Error bounds on the Se–Cl midpoint density in HSeCl

HSeCl lies in the yz plane, with z pointing from Se to Cl and H on the +y side. It has Se–H = 1.48 Å, Se–Cl = 2.21 Å and ∠HSeCl = 95°. Ĥ is the Coulomb Hamiltonian of 14 electrons (38 more are frozen) in 9 orbitals: 15a′² 16a′² 17a′² 18a′² 6a″² 19a′² 7a″² of Hartree–Fock (RHF) in cc-pVDZ, and the 2 virtual combinations closest to the STO-3G space. Its rounded integrals define a finite-basis problem, not the continuum one. Energies are in mEh, with totals counted from E(RHF) = −2859.888 Eh. The Fock levels are 15a′ −1111 (81% on Cl), 16a′ −906 (67% on Se), 17a′ −571 (45% on Se), 18a′ −507 (59% on Cl), 6a″ −496 (81% on Cl), 19a′ −451 (73% on Cl), 7a″ −365 (80% on Se), 20a′ 110 (62% on Se) and 21a′ 305 (51% on H). Percentages are uncertified weights of orbitals on atoms and, below, of vectors in excitations i → a of the RHF determinant (only the largest are listed).

ψ is the lowest of 302 ¹A′ states (in Cs), and A is the Se–Cl midpoint density, the density of all electrons halfway between those nuclei (in a₀⁻³). Operators are projected on these states. Atomic orbitals are the valence STO-3G functions, projected on the active orbitals and Löwdin-orthogonalized. Enclose ⟨A⟩ in ψ from the means E, a and standard deviations σ, Δ of Ĥ, A in trial states φ: the normalized Møller–Plesset wavefunctions through a given order. A sharp floor under the second level may be used. Bounds are rounded outwards. Widths are taken from the printed bounds; other table entries, intermediate steps and diagnostics use unrounded values.

As an exception, ratios quoted in the text come from the printed numbers. Bounds on sin θ are rounded up, and the worst-case cos θ down.

The one-electron matrix of A has the rounded eigenvalues 0 (×8), 0.0578, and the frozen electrons add 0.0010. Filling the unrounded ones from either end with 7 pairs gives A₋ = 0.001 ≤ A ≤ A₊ = 0.117. Shell by shell, RHF gives 0.00101 (frozen electrons) + 2×0.01812 (15a′) + 2×0.00296 (16a′) + 2×0.01303 (17a′) + 2×0.02000 (18a′) + 2×0.00110 (19a′) ≈ 0.1114. The determinant's Δ² = 2×0.00680² (18a′ → 20a′) + 2×0.00647² (15a′ → 20a′) + 2×0.00549² (17a′ → 20a′) + 2×0.00261² (16a′ → 20a′) + 2×0.00220² (18a′ → 21a′) + 2×0.00209² (15a′ → 21a′) + … ≈ 0.0168², and its σ² = 204² is 16% 17a′² → 21a′², 14% 18a′² → 20a′² and 11% 17a′ 19a′ → 21a′². The second ¹A′ level (82% 19a′ → 20a′), rounded down, is β = 198. A verified Cholesky factorization of Ĥ − β plus a rank-one term proves that only ψ lies below it (this step needs the whole matrix, and is not timed below).

Write ψ = φ cos θ + χ sin θ, with χ ⊥ φ. Any admixture of levels above β adds to the spread of φ's energy, so (Temple, Eckart) tan θ ≤ σ/(β − E), which for order 1 is 70.01/(198 + 33.0): at worst, sin θ = 0.2901 and cos θ = 0.9569. If B ⪰ 0 has mean b in φ, Cauchy–Schwarz gives ⟨B⟩ ≥ ⟨ψ|B|φ⟩²/b ≥ (b cos θ − Δ sin θ)²/b for a positive bracket (Weinhold). Here a = 0.1108 and Δ = 0.01735. For B = A − 0.001 the bracket is 0.1098×0.9569 − 0.01735×0.2901 = 0.1000, so ⟨A⟩ ≥ 0.001 + 0.1000²/0.1098 ≈ 0.092. For B = 0.117 − A the bracket is 0.0062×0.9569 − 0.01735×0.2901 = 0.0009, which adds next to nothing to A₊.

The same steps for each trial state, with the milliseconds taken to find it, give:
φ | dimension | ms | E | σ | a | Δ | sin θ ≤ | lower | upper
RHF | 1 | <0.1 | 0.0 | 204 | 0.1114 | 0.0168 | 0.717 | 0.039 | A₊
order 1 | 76 | 0.1 | −33.0 | 70.0 | 0.1108 | 0.0174 | 0.291 | 0.092 | A₊
order 2 | 302 | 0.2 | −37.2 | 29.7 | 0.1106 | 0.0180 | 0.126 | 0.1044 | 0.1144
order 3 | 302 | 0.2 | −38.0 | 13.4 | 0.1105 | 0.0183 | 0.0567 | 0.1080 | 0.1125
order 4 | 302 | 0.2 | −38.1 | 6.20 | 0.1105 | 0.0185 | 0.0263 | 0.1094 | 0.1114
order 6 | 302 | 0.3 | −38.2 | 1.37 | 0.11044 | 0.0186 | 0.00580 | 0.11021 | 0.11065
order 8 | 302 | 0.4 | −38.2 | 0.313 | 0.110431 | 0.0186 | 0.00133 | 0.110381 | 0.110481

The RHF value, 0.11143497, is first excluded by order 4, and order 8 proves that correlation in this space lowers ⟨A⟩ by 0.000953 to 0.001054 a₀⁻³. The width at order 8 is 10% of 0.00100, the distance from RHF's 0.11143 to the uncertified true 0.11043.

Diagonalization (uncertified) gives E₀ = −38.17 and ⟨A⟩ = 0.1104303, and locates the slack. For some of the trial states, the table compares the bound on sin θ that an exact E₀ would allow with the true value, and then shows what the error χ is made of and how much it changes ⟨A⟩:
φ | E − E₀ | Eckart's √((E − E₀)/(β − E₀)) | true sin θ | χ | unsigned cosine of χ and (A − a)φ | linear term, sin 2θ ⟨χ, Aφ⟩ | ⟨A⟩ − a
order 1 | 5.2 | 0.15 | 0.080 | 79% doubles | 0.048 | −0.00013 | −0.00042
order 2 | 0.95 | 0.064 | 0.035 | 69% doubles | 0.098 | −0.00013 | −0.00018
order 3 | 0.19 | 0.029 | 0.016 | 61% doubles | 0.11 | −6.4×10⁻⁵ | −7.5×10⁻⁵
order 4 | 0.040 | 0.014 | 0.0075 | 57% doubles | 0.11 | −2.9×10⁻⁵ | −3.2×10⁻⁵
order 6 | 0.0020 | 0.0029 | 0.0017 | 55% doubles | 0.081 | −5.1×10⁻⁶ | −5.1×10⁻⁶

At order 2, the bound on sin θ is 3.6 times the truth: it allows for an error only 236 above E₀, while the root-mean-square excitation is 839. For order 2, (A − a)φ is 66% singles and χ mainly doubles, and taking the two as parallel overstates the linear term 10-fold.

With order 8's sin θ ≤ 0.00133, other observables are bounded too:
observable | range | RHF | a | Δ | lower | upper
double occupancy of H, n↑n↓ in its atomic 1s orbital | [0, 1] | 0.2351 | 0.1859 | 0.389 | 0.1849 | 0.1870
valence population of H, the number of electrons in its atomic orbital | [0, 2] | 0.9696 | 0.9822 | 0.624 | 0.9805 | 0.9839

Varying Se–Cl, with new orbitals, order 8 gives:
Se–Cl | β − E | σ | sin θ ≤ | range | a | Δ | lower | upper
1.90 Å | 365 | 0.153 | 0.000419 | [0.006, 0.201] | 0.195610 | 0.0219 | 0.195591 | 0.195629
2.21 Å | 236 | 0.313 | 0.00133 | [0.001, 0.117] | 0.110431 | 0.0186 | 0.110381 | 0.110481
2.60 Å | 125 | 0.700 | 0.00562 | [0, 0.0581] | 0.05282 | 0.0122 | 0.05267 | 0.05296
3.00 Å | 61 | 1.34 | 0.0220 | [0, 0.0299] | 0.02591 | 0.00821 | 0.02554 | 0.02627
3.50 Å | 26 | 4.04 | 0.151 | [0, 0.0137] | 0.0107 | 0.00515 | 0.0089 | 0.0121

So ⟨A⟩ falls at each step from 1.90 Å to 3.50 Å.